Band minimum with Rashba spin–orbit coupling and a Zeeman term, in an oblique lattice with plane group p1

A spin-½ particle in the infinite plane has H = p² + 0.6 p₁σy − 0.6 p₂σx + 0.2 σz + V, where p₁ and p₂ are the components of −i∇ along ∇x and across it (on the side of ∇y), and

V = 0.3 C₁ + 0.3 C₂ − 0.2 C₃
C₁ = cos x
C₂ = cos y
C₃ = sin(x + y)

The coordinates are the phases bᵢ·r of the cell's reciprocal basis, so ∇² = ∂x² + 0.5∂x∂y + 1.5∂y², with energies in units of ħ²b₁²/2m. Reciprocal vectors G = (h, j) have integer entries, and |G|² = h² + 0.5hj + 1.5j². Bound its least energy E₁ over all Bloch vectors. Γ is the point k = 0.

Bounds are rounded outwards (lower ones down, upper ones up), and squared distances are rounded up. Percentages come from the printed numbers.

Term by term V ≥ −(0.3×1 + 0.3×1 + 0.2×1) = −0.8, and subdividing the cell proves V ≥ v = −0.698. First bound E₀, the least energy of p² + V, whose eigenfunction is positive and so fully symmetric.

function | t = p² | mean square
f₁ = 1 | 0 | 1
f₂ = cos x | 1 | 1/2
f₃ = cos y | 1.5 | 1/2
f₄ = sin y | 1.5 | 1/2
f₅ = cos(x − y) | 2 | 1/2
f₆ = cos(x + y) | 3 | 1/2
f₇ = sin(x + y) | 3 | 1/2
f₈ = cos 2x | 4 | 1/2
f₉ = sin(2x + y) | 6.5 | 1/2

C₁f₁ = f₂
C₂f₁ = f₃
C₃f₁ = f₇
Vf₁ = 0.3 f₂ + 0.3 f₃ − 0.2 f₇
C₁f₂ = (1/2) f₁ + (1/2) f₈
C₂f₂ = (1/2) f₅ + (1/2) f₆
C₃f₂ = (1/2) f₄ + (1/2) f₉
Vf₂ = 0.15 f₁ − 0.1 f₄ + 0.15 f₅ + 0.15 f₆ + 0.15 f₈ − 0.1 f₉

Orthogonal to f₁ and f₂, p² + V ≥ t + v ≥ 1 − 0.698 = 0.302. So E = −0.101 is a lower bound if the Schur complement of p² + V − E on f₁ and f₂ is nonnegative. Each other function lowers that by at most the product of its couplings over t + v − E, which leaves [[a, b], [b, c]], with
a = 0.101 − 0.045/0.903 − 0.02/2.403 ≥ 0.0428
c = 0.5505 − 0.005/0.903 − 0.01125/1.403 − 0.01125/2.403 − 0.01125/3.403 − 0.005/5.903 ≥ 0.5281
b = 0.15
As a > 0 and ac ≥ b², E₀ ≥ −0.101. From above, f₁ + u f₂ has energy (0.3 u + 0.5 u²)/(1 + 0.5 u²), and u = −0.29 gives E₀ ≤ −0.043. More functions give −0.0801 ≤ E₀ ≤ −0.0800.

Without V the least energy is min [p² − √(0.36 p² + 0.04)] = −0.2, so E₁ ≥ −0.898. Multiplying the minimizing spinor plane wave by that eigenfunction gives E₁ ≤ E₀ − 0.2 ≤ −0.280. Completing squares, H = (p₁ + 0.3σy)² + (p₂ − 0.3σx)² − 0.18 + 0.2σz + V. A gauge field, even a matrix one, can't bring the kinetic energy below that of the spinor's modulus, so this diamagnetic inequality gives E₁ ≥ E₀ − 0.18 − 0.2 ≥ −0.461. Or give a share s of p² to the spin terms and the rest to V, and add the two parts' least energies. These rows include the best of s = 0.1, 0.2, …, 0.9:

s | spin part ≥ | lattice part ≥ | E₁ ≥
0.3 | −0.334 | −0.113 | −0.447
0.5 | −0.236 | −0.152 | −0.388
0.7 | −0.207 | −0.227 | −0.434

The zone is a polygon with corners (14/23, −10/23), (9/23, 10/23), (9/23, −13/23), (−9/23, 13/23), (−9/23, −10/23) and (−14/23, 10/23). Keep 78 spinor waves, and use H ≥ p² − 0.6 |p| − 0.898 on the rest, with |p| ≥ |G| − max |k|, in a Schur complement at energy 0.6, to get a lower matrix. Cut the domain into cells, and let μ be the lower matrix's least eigenvalue at k, which is at most the lowest band there. For any point c, μ − |k − c|² is concave in k, so its least value at the corners bounds the whole cell. With rounded entries, eight triangles give E₁ ≥ −0.461:

corners | μ there | c | squared distance to c | least difference
(0, 0), (−9/23, −10/23), (−14/23, 10/23) | −0.301, −0.176, −0.176 | (−0.4, 0) | 0.160, 0.282, 0.282 | −0.461
(0, 0), (−9/23, 13/23), (−14/23, 10/23) | −0.301, −0.176, −0.176 | (−0.2, 0.2) | 0.080, 0.202, 0.202 | −0.381
(5/46, 3/46), (−9/23, 13/23), (0, 0) | −0.298, −0.176, −0.301 | (−0.14, 0.22) | 0.079, 0.199, 0.077 | −0.378
(5/46, 3/46), (9/23, 10/23), (−9/23, 13/23) | −0.298, −0.176, −0.176 | (0, 0.3) | 0.082, 0.207, 0.207 | −0.383
(14/23, −10/23), (−9/23, −10/23), (0, 0) | −0.176, −0.176, −0.301 | (0.08, −0.32) | 0.269, 0.269, 0.148 | −0.449
(14/23, −10/23), (5/46, 3/46), (0, 0) | −0.176, −0.298, −0.301 | (0.24, −0.16) | 0.199, 0.079, 0.077 | −0.378
(14/23, −10/23), (9/23, −13/23), (−9/23, −10/23) | −0.176, −0.176, −0.176 | (0.11, −0.43) | 0.248, 0.088, 0.253 | −0.429
(14/23, −10/23), (9/23, 10/23), (5/46, 3/46) | −0.176, −0.176, −0.298 | (0.5, 0) | 0.272, 0.272, 0.147 | −0.448

Ritz's value at about (−0.015, 0.011), found by the bisection below, gives E₁ ≤ −0.300493. The slack is the distance to the best upper bound, as a share of E₀ − E₁ ≈ 0.220. Now bisect the worst cell repeatedly, each half keeping its parent's bound if that is better. Here the corner values and distances aren't rounded.

method | E₁ ≥ | slack | time
diamagnetic | −0.461 | 73% | –
sharing, s = 0.5 | −0.388 | 40% | –
four triangles | −0.698 | 181% | 27 ms
eight triangles | −0.458 | 72% | 72 ms
30 triangles | −0.334 | 15% | 0.3 s
120 triangles | −0.3017 | 0.55% | 1.4 s
500 triangles | −0.300494 | 0.00045% | 5.8 s

So −0.300494 ≤ E₁ ≤ −0.300493. At Γ the band is at least −0.300461, so the minimum isn't there. The spin terms gain between 1.10 and 1.11 times what they do without V. At other couplings:

spin–orbit terms times | E₀ − E₁ | without V | a near-best k
0.5 | [0.204, 0.205] | 0.200 | (0, 0)
1 | [0.220, 0.221] | 0.200 | (−0.01, 0.01)
1.5 | [0.316, 0.318] | 0.252 | (−0.52, 0.19)